Building a superpotential for the Deutsch potential in two dimensions, one function at a time

In the continuum in two dimensions, H = −½∇² + V(r) in atomic units, with V(r) = −(1 − e^(−2r))/r. Bound the lowest level E with m = 0 and with |m| = 2 by factorizing H. Errors are relative to the binding energy.

Bounds are rounded outwards (lower ones down, upper ones up). Errors come from the printed numbers, unless stated otherwise.

For m = 0 and any φ(r), let A = d/dr − 1/(2r) + φ. On reduced radial functions H = ½A†A + L, where L = V + ½(φ′ + φ/r − φ²), so E ≥ inf L (Barta), as A†A ≥ 0. If the solution of Au = 0 has a finite norm and energy, it gives the upper bound ⟨L⟩. Maximizing inf L is a convex problem. Of 27 candidate terms, each step adds the one that does best and can be rounded and proved in interval arithmetic, with near ties going to the shorter formula. A few of the others, picked by rank, are compared with it, using unrounded and uncertified optima. The tables give each step's bounds, L at a few radii, and the time to round and prove the lower bound. Errors are measured from the middle of the node count's interval.

1. Alone, r e^(−0.5r) leaves an error of 18%. Using r/(1 + r²) instead would make it 1.4 times as large, and using r/√(0.04 + r²) instead would make it 1.7 times as large. With φ = 1.3r e^(−0.5r), L = −1/r + 1.3e^(−0.5r) − 0.325r e^(−0.5r) − 0.845r²e^(−r) + e^(−2r)/r ≥ −0.71, tightest at r ≈ 0 and 2.1.
2. Adding r/(4 + r²) removes 82% of the error. That gain would be 99.7% as large with r/√(0.04 + r²), 88% with r e^(−5r) and under 1% with 1/r. With φ = 2.2r e^(−0.5r) − 3.27r/(4 + r²), L = −1/r + 2.2e^(−0.5r) − 0.55r e^(−0.5r) − 3.27/(4 + r²) − 2.42r²e^(−r) + 7.194r²e^(−0.5r)/(4 + r²) − 2.07645r²/(4 + r²)² + e^(−2r)/r ≥ −0.62, tightest at r ≈ 0 and 1.2.
3. Adding r/√(25 + r²) removes 50% of the error. That gain would be 96% as large with r e^(−0.2r), 40% with e^(−5r) and under 1% with 1/r. With φ = 2.3r e^(−0.5r) − 3.97r/(4 + r²) + 0.41r/√(25 + r²), φ′ = 1.15(2 − r)e^(−0.5r) + 3.97(2 + r)(r − 2)/(4 + r²)² + 10.25/(25 + r²)^(3/2) and L ≥ −0.6105, tightest at r ≈ 0, 0.74 and 2.2.
4. Adding r e^(−r) removes 37% of the error. That gain would be 53% as large with r e^(−25r²). With φ = 1.2r e^(−0.5r) − 2.2r/(4 + r²) + 1.079r/√(25 + r²) + 0.528r e^(−r), φ′ = 0.6(2 − r)e^(−0.5r) + 2.2(2 + r)(r − 2)/(4 + r²)² + 26.975/(25 + r²)^(3/2) + 0.528(1 − r)e^(−r) and L ≥ −0.6069, tightest at r ≈ 1.0 and 2.4.
5. Adding r e^(−5r) removes 79% of the error. That gain would be 93% as large with r/(0.04 + r²). With φ = 0.88r e^(−0.5r) − 1.34r/(4 + r²) + 1.095r/√(25 + r²) + 0.5577r e^(−r) + 0.09r e^(−5r), φ′ = 0.44(2 − r)e^(−0.5r) + 1.34(2 + r)(r − 2)/(4 + r²)² + 27.375/(25 + r²)^(3/2) + 0.5577(1 − r)e^(−r) + 0.09(1 − 5r)e^(−5r) and L ≥ −0.6021, tightest at r ≈ 0.27, 0.90 and 2.1.

A validated node count gives −0.6008514 < E < −0.6008513.
step | lower | error | upper | error | L(0.09) | L(0.51) | L(1.1) | L(2) | L(4) | time
1 | −0.71 | 18% | u ∉ L² | – | −0.622 | −0.507 | −0.605 | −0.709 | −0.498 | 10 ms
2 | −0.62 | 3.2% | u ∉ L² | – | −0.595 | −0.601 | −0.619 | −0.611 | −0.427 | 40 ms
3 | −0.6105 | 1.6% | −0.5956 | 0.87% | −0.5943 | −0.6055 | −0.6048 | −0.6080 | −0.4882 | 80 ms
4 | −0.6069 | 1.0% | −0.600773 | 0.013% | −0.5870 | −0.5937 | −0.6064 | −0.6052 | −0.5713 | 0.1 s
5 | −0.6021 | 0.21% | −0.600799 | 0.0087% | −0.5982 | −0.6016 | −0.6018 | −0.6020 | −0.5714 | 0.2 s

Refitting without one term multiplies the final unrounded error by 10 (r e^(−0.5r)), 6.0 (r/(4 + r²)), 8.8 (r/√(25 + r²)), 6.8 (r e^(−r)) and 5.1 (r e^(−5r)).

For |m| = 2, L = V + ½(φ′ + 5φ/r − φ²).

1. Alone, a constant leaves an error of 0.36%. Using 1/(20 + r) instead would make it 28 times as large, and using e^(−0.05r) instead would make it 36 times as large. With φ = 0.4, L = e^(−2r)/r − 0.08 ≥ −0.08, tightest at r = ∞. Here u = r^(5/2) exp(−0.4r).
2. Adding e^(−0.5r) removes 14% of the error. That gain would be 73% as large with r/√(4 + r²). With φ = 0.3998 − 0.01e^(−0.5r), L = −0.0005/r − 0.07992002 − 0.025e^(−0.5r)/r + 0.006498e^(−0.5r) − 0.00005e^(−r) + e^(−2r)/r ≥ −0.07996, tightest at r ≈ 3.8 and 13. Here u = r^(5/2) exp(−0.3998r − 0.02e^(−0.5r)).
3. Adding r e^(−0.25r²) removes 40% of the error. That gain would be 51% as large with r e^(−0.5r). With φ = 0.3992 − 0.0136e^(−0.5r) − 0.006r e^(−0.25r²), L = −0.002/r − 0.07968032 − 0.034e^(−0.5r)/r + 0.00882912e^(−0.5r) − 0.00009248e^(−r) − 0.018e^(−0.25r²) + 0.0023952r e^(−0.25r²) + 0.0015r²e^(−0.25r²) + e^(−2r)/r − 0.0000816r e^(−0.25r(2 + r)) − 0.000018r²e^(−0.5r²) ≥ −0.07986, tightest at r ≈ 2.8 and 5.5.

A validated node count gives −0.07971098 < E < −0.07971097.
step | lower | error | upper | error | L(2) | L(4.5) | L(7.1) | L(11) | L(20) | time
1 | −0.08 | 0.36% | −0.079695 | 0.020% | −0.07084 | −0.07997 | −0.08000 | −0.08000 | −0.08000 | 6 ms
2 | −0.07996 | 0.31% | −0.079700 | 0.014% | −0.07323 | −0.07990 | −0.07990 | −0.07995 | −0.07994 | 30 ms
3 | −0.07986 | 0.19% | −0.0797050 | 0.0075% | −0.07723 | −0.07982 | −0.07985 | −0.07984 | −0.07978 | 70 ms

At step 3 the dual optimum (uncertified), the lowest-energy distribution that these terms can't rule out, puts probabilities 0.097, 0.334 and 0.569 at r ≈ 2.74, 5.67 and 8.76. Its ⟨r⟩ ≈ 7.14 and ⟨V⟩ ≈ −0.159 compare with the true 7.54 and −0.158.

These factorizations alone put the excitation energy between 0.5209 and 0.5224.